Ten quantum particles joined as a tree with seven leaves: bounds from springs

Ten distinguishable particles of mass 1, except that number 7 has mass 2, move in the two-dimensional continuum at zero total momentum. They are bonded along 1–2, 1–3, 1–4, 1–5, 1–6, 2–7, 7–8, 7–9, 7–10, and H = Σpᵢ²/2mᵢ + Σ_bonds v(r), with ħ = 1. Bound the ground-state energy E for v = −1/r and v = r.

Bounds are rounded outwards (lower ones down, upper ones up), and the constants in their formulas in the safe direction. Percentages come from the printed numbers.

If the kinetic energy is at least Σap², with each p conjugate to its bond, then E is at least the sum of the lowest levels e(a) of ap² + v. The naive split divides each particle's 1/2m equally among its bonds. Any springs kr²/2 on the bonds give a split that wastes nothing: if their ground state has ⟨r²⟩ = D on a bond, then a = kD²/2 and p = Σₗ⟨rₗ·r⟩pₗ/⟨r²⟩ (optimized Hall–Post). In the tables D, a and e are rounded down in turn, and sums count each bond of a row. For k = 1 the normal modes' z = ω² solve (z − 1)⁵(2z⁴ − 22z³ + 72z² − 75z + 11) = 0, and are 0.174, 1, 1, 1, 1, 1, 1.69, 3.09, 6.05, so Σω = ΣD ≈ 10.93.
bonds | naive a | D | a
1–2 | 1/10 + 1/4 = 7/20 | 1.176826 | 0.692459
1–3, 1–4, 1–5, 1–6 | 1/10 + 1/2 = 3/5 | 1.286869 | 0.828015
2–7 | 1/4 + 1/16 = 5/16 | 1.067980 | 0.570290
7–8, 7–9, 7–10 | 1/16 + 1/2 = 9/16 | 1.180533 | 0.696829

For v = −1/r, scaling gives e(a) = −1/a. The best springs obey k ∝ 1/D^(3/2), solved by iteration (0.1 s) and rounded.
bond | naive e | e at k = 1 | tuned k | D | a | e
1–2 | −2.8572 | −1.4442 | 0.66 | 1.4534 | 0.6970 | −1.4348
1–3 (×4) | −1.6667 | −1.2078 | 0.41 | 1.9951 | 0.8159 | −1.2257
2–7 | −3.2000 | −1.7535 | 1 | 1.1030 | 0.6083 | −1.6440
7–8 (×3) | −1.7778 | −1.4351 | 0.67 | 1.4383 | 0.6930 | −1.4431
Summing over bonds gives E ≥ −18.0574 (naive), −12.3342 (k = 1) and −12.3109 (tuned k). Parabolas α + 0.56 kr²/2 that touch v lie above it, so envelope theory gives Σα + Σω ≤ −9.2325 + 8.2254 × √0.56, and E ≤ −3.0771. A Gaussian with variances sD has ⟨H⟩ ≤ 2.0564/s − 8.9172/√s, so E ≤ −9.6669 at s = 0.213. Write it as exp(−ρ²/4s). Any function of this hyperradius ρ sees at most −0.45698∇² − 36.230/ρ in 18 dimensions, the operator that reproduces those terms, so E ≤ −9.9389. On a tree, a product of two-body ground states has no cross terms, so E ≤ 5 e(1) + 4 e(3/4) ≤ −10.3333.
Thus −12.3109 ≤ E ≤ −10.3333. Relative to the best upper bound, the three splits fall short by 75%, 19% and 19%, and the envelope misses by 70%. Tuning the springs closes 1% of the gap left at k = 1.

For v = r, scaling gives e(a) ≥ 1.73721 a^(1/3). The best springs obey k ∝ 1/√D, solved by iteration (0.1 s) and rounded.
bond | naive e | e at k = 1 | tuned k | D | a | e
1–2 | 1.224 | 1.53691 | 0.94 | 1.213414 | 0.692015 | 1.53658
1–3 (×4) | 1.465 | 1.63129 | 0.89 | 1.363067 | 0.826788 | 1.63048
2–7 | 1.178 | 1.44062 | 1 | 1.073479 | 0.576178 | 1.44556
7–8 (×3) | 1.434 | 1.54014 | 0.94 | 1.217131 | 0.696261 | 1.53972
Summing over bonds gives E ≥ 12.564 (naive), 14.12311 (k = 1) and 14.12322 (tuned k). Parabolas α + 0.952 kr²/2 that touch v lie above it, so envelope theory gives Σα + Σω ≤ 5.121 + 10.499 × √0.952, and E ≤ 15.365. A Gaussian with variances sD has ⟨H⟩ ≤ 2.62473/s + 12.6803 √s, so E ≤ 14.176 at s = 0.555. Functions of its hyperradius see at most −0.583274∇² + 3.03056 ρ in 18 dimensions, so E ≤ 14.168. On a tree, a product of two-body ground states has no cross terms, so E ≤ 5 e(1) + 4 e(3/4) ≤ 15.000, as e(1) ≤ 1.73722.
Thus 14.12322 ≤ E ≤ 14.168. Relative to the best upper bound, the three splits fall short by 11%, 0.32% and 0.32%, and the envelope misses by 8.4%. Tuning the springs closes under 1% of the gap left at k = 1.